Bottom of the lowest band, from local energies, in a hexagonal lattice with space group P312

A particle in the infinite continuum has H = −∇² + V, where

V = 0.4 C₁ − 0.3 C₂
C₁ = sin x − sin y − sin(x − y)
C₂ = cos(2x − y + z) + cos(x − 2y − z) + cos(x + y − z)

The coordinates are the phases bᵢ·r of the cell's reciprocal basis, so ∇² = ∂x² + ∂x∂y + ∂y² + 0.5∂z², with energies in units of ħ²b₁²/2m. Reciprocal vectors G = (h, j, l) have integer entries, and |G|² = h² + hj + j² + 0.5l². Bound the least energy E₀, which is measured from V's mean.

Bounds and percentage ranges are rounded outwards (lower limits down, upper ones up). Percentages come from the printed numbers.

Term by term V ≥ −(0.4×3 + 0.3×3) = −2.1, and subdividing the cell proves V ≥ v = −1.94. To improve on E₀ ≥ −1.94, write H = (∇ + ∇S)†·(∇ + ∇S) + ε, with S real and periodic. Here ε = V + ∇²S − |∇S|² is the local energy of exp(−S). The first term is nonnegative and annihilates exp(−S), so min ε ≤ E₀ ≤ max ε (Barta).

Build S from C₁ and C₂. Each symmetrized wave C below has −∇²C = tC, so its coefficient in ∇Cᵢ·∇Cⱼ is that in CᵢCⱼ times (tᵢ + tⱼ − t)/2.

wave | t | size at most
C₁ | 1 | 3
C₂ | 3.5 | 3
C₃ = cos x + cos y + cos(x − y) | 1 | 3
C₄ = [sin x − sin y − sin(x − y)] cos z | 1.5 | 3
C₅ = cos(2x − y) + cos(x − 2y) + cos(x + y) | 3 | 3
C₆ = cos 2x + cos 2y + cos(2x − 2y) | 4 | 3
C₇ = [sin 2x − sin 2y − sin(2x − 2y)] cos z | 4.5 | 3
C₈ = cos(2x − y − 2z) + cos(x − 2y + 2z) + cos(x + y + 2z) | 5 | 3
C₉ = sin(3x − 2y + z) − sin(3x − y + z) + sin(2x − 3y − z) − sin(2x + y − z) − sin(x − 3y − z) + sin(x + 2y − z) | 7.5 | 6
C₁₀ = cos 3x + cos 3y + cos(3x − 3y) | 9 | 3
C₁₁ = cos(4x − 2y + 2z) + cos(2x − 4y − 2z) + cos(2x + 2y − 2z) | 14 | 3

C₁² = 3/2 − C₃ + C₅ − (1/2) C₆, so |∇C₁|² = 3/2 − (1/2) C₃ − (1/2) C₅ + (1/2) C₆
C₁C₂ = C₄ − C₇ − (1/2) C₉, so ∇C₁·∇C₂ = (3/2) C₄ + (3/4) C₉
C₂² = 3/2 + C₈ + C₁₀ + (1/2) C₁₁, so |∇C₂|² = 21/4 + C₈ − C₁₀ − (7/4) C₁₁

For S = s₁C₁ + s₂C₂, ε has mean −1.5 s₁² − 5.25 s₂², and its terms include C₁ times 0.4 − s₁ and C₂ times −0.3 − 3.5 s₂.

The coefficients 0.4 and −3/35 would make ∇²S cancel V. Tuned for a term-by-term estimate, S = 0.12 C₁ − 0.085 C₂ gives
ε = −0.05953125 + 0.28 C₁ − 0.0025 C₂ + 0.0072 C₃ + 0.0306 C₄ + 0.0072 C₅ − 0.0072 C₆ − 0.007225 C₈ + 0.0153 C₉ + 0.007225 C₁₀ + 0.01264375 C₁₁.
The waves add up to at most 1.1772 in size, so E₀ ≥ −1.237.

Tuned for the true minimum, S = 0.32 C₁ − 0.057 C₂ gives
ε = −0.17065725 + 0.08 C₁ − 0.1005 C₂ + 0.0512 C₃ + 0.05472 C₄ + 0.0512 C₅ − 0.0512 C₆ − 0.003249 C₈ + 0.02736 C₉ + 0.003249 C₁₀ + 0.00568575 C₁₁.
Subdivision proves −0.621 ≤ ε ≤ 0.51 everywhere.

Since min ε is concave in S, it can be maximized numerically, and then proved by subdivision. The listed waves join S in order of their terms' sizes in the last ε above. The shortfall is measured from the upper end of −0.2819 ≤ E₀ ≤ −0.2818, which Ritz's method and a Schur complement give in 479 fully symmetric functions (the ground state is positive, so it has that symmetry).

waves in S | rounded coefficients of C₁, C₂ | E₀ ≥ | relative shortfall | time
C₁ and C₂ | 0.32, −0.056 | −0.621 | 120% | 64 ms
+ C₄, C₉ | 0.26, −0.085 | −0.483 | 71% | 0.4 s
+ C₃, C₅, C₆ | 0.34, −0.067 | −0.390 | 38% | 0.4 s
+ C₇, C₈, C₁₀, C₁₁ | 0.33, −0.072 | −0.385 | 37% | 1.9 s
+ 11 more from the previous row's ε | 0.36, −0.078 | −0.327 | 16% | 0.99 s
+ 22 more from the previous row's ε | 0.37, −0.077 | −0.309 | 9.7% | 1.3 s

Add one wave to C₁ and C₂ and optimize again, for six of the nine others. C₃ with a rounded coefficient of 0.095 gives E₀ ≥ −0.553 (removing 20% of the shortfall), C₄ with 0.098 gives −0.530 (27%), C₅ with 0.028 gives −0.605 (4.7%), C₆ with −0.015 gives −0.551 (21%), C₉ with 0.0063 gives −0.509 (33%) and C₁₁ with 0.0019 gives −0.602 (5.6%).

Second-order perturbation theory gives −0.4²×(3/2)/1 − 0.3²×(3/2)/3.5 ≈ −0.2786, which is provably too high, by 1.1% to 1.2% of |E₀|.